Two electrons on a 4-sphere, between two solvable couplings

Two electrons on the surface of a 4-sphere in ℝ⁵ have H = −½(∇₁² + ∇₂²) + V, with V = 18/r along the chord r, for unit radius. For a radius of 18 bohr the energy is E/324 hartree. E is the lowest level of symmetry ³Pᵉ, whose states are functions of r times x₁y₂ − x₂y₁.

Bounds are rounded outwards (lower ones down, upper ones up), and λ's fraction of the way between the solvable couplings is rounded down. Relative errors come from the printed numbers.

Write the state as f(r) times the free state with orbital momenta 1 and 1. On f, H = 4 + K + V, and means ⟨…⟩ have the weight r⁵(4 − r²)² on [0, 2]. Here Krᵏ = ¼k(k + 10) rᵏ − k(k + 4) rᵏ⁻². With V = λ/r and ε = E − 4, f = Σcₖrᵏ needs k(k + 4)cₖ = λcₖ₋₁ + [¼(k − 2)(k + 8) − ε]cₖ₋₂, with c₀ = 1.

To end at degree 3 the series needs ε = 39/4, and then c₁ = (1/5)λ, c₂ = −13/16 + (1/60)λ², c₃ = −(59/560)λ + (1/1260)λ³ and c₄ = 195/2048 − (47/8960)λ² + (1/40320)λ⁴. The largest zero of c₄, λ² = 423/4 + √7344, λ ≈ 13.8364, gives the nodeless ground state f ≈ 1 + 2.767r + 2.378r² + 0.6446r³.

To end at degree 4 the series needs ε = 14, and then c₁ = (1/5)λ, c₂ = −7/6 + (1/60)λ², c₃ = −(41/252)λ + (1/1260)λ³, c₄ = 7/24 − (373/40320)λ² + (1/40320)λ⁴ and c₅ = (991/45360)λ − (509/1814400)λ³ + (1/1814400)λ⁵. The largest zero of c₅, λ² = 509/2 + √(100521/4), λ ≈ 20.3230, gives likewise f ≈ 1 + 4.065r + 5.717r² + 3.355r³ + 0.7017r⁴.

ε(λ) is concave, being a minimum of linear functions, and λ = 18 lies at least 0.64187 of the way from 13.8364 to 20.3230, so ε ≥ 39/4 + 0.64187 × 17/4 ≥ 12.477. The two exact states, used as trial states, give the tangents 39/4 + 4.1636 × 0.66612 ≤ 12.5235 and 14 − 2.323 × 0.64556 ≤ 12.5004, whose slopes are their means of 1/r.

At λ = 18 itself, take ε = 12.38, the best from a scan, and stop at degree 4, working with exact coefficients and rounding only for display:
f ≈ 1 + 3.6r + 4.3683r² + 2.0934r³ + 0.30662r⁴
(K + V − 12.38)f ≈ 0.01339r³ + 0.4967r⁴.
Both are positive, so Barta gives ε ≥ 12.38.
With 13.6 and degree 3:
f ≈ 1 + 3.6r + (64/15)r² + 1.7971r³
(K + V − 13.6)f ≈ −0.07810r² − 6.919r³.
Their signs differ everywhere, so the mean energy is lower and ε ≤ 13.6.

⟨Krᵏ⟩ = 0 and ⟨r⟩ = 320/231 give ⟨r²⟩ = 2, ⟨r³⟩ = 1280/429, ⟨r⁴⟩ = 32/7, ⟨r⁵⟩ = 1024/143, ⟨r⁶⟩ = 80/7, ⟨r⁷⟩ = 4096/221 and ⟨r⁸⟩ = 640/21. So Barta's unrounded f has ⟨f²⟩ ≈ 573.78, mean 12.38 + 0.1130463 and variance 0.0007589. The series ends at degree 5 with one change of sign at λ ≈ 16.01, where the second level is therefore at least 75/4, and it rises with λ, so Temple subtracts 0.0007589/(75/4 − 12.4930463).

Against the estimate ε ≈ 12.49294826 from 14 powers:
method | ε | relative error
chord | ≥ 12.477 | 0.13%
series of degree 4 | ≥ 12.38 | 0.90%
Temple | ≥ 12.492925 | 0.00019%
better tangent | ≤ 12.5004 | 0.060%
series of degree 3 | ≤ 13.6 | 8.9%
mean of Barta's f | ≤ 12.493047 | 0.00079%
Hence 16.492925 ≤ E ≤ 16.493047.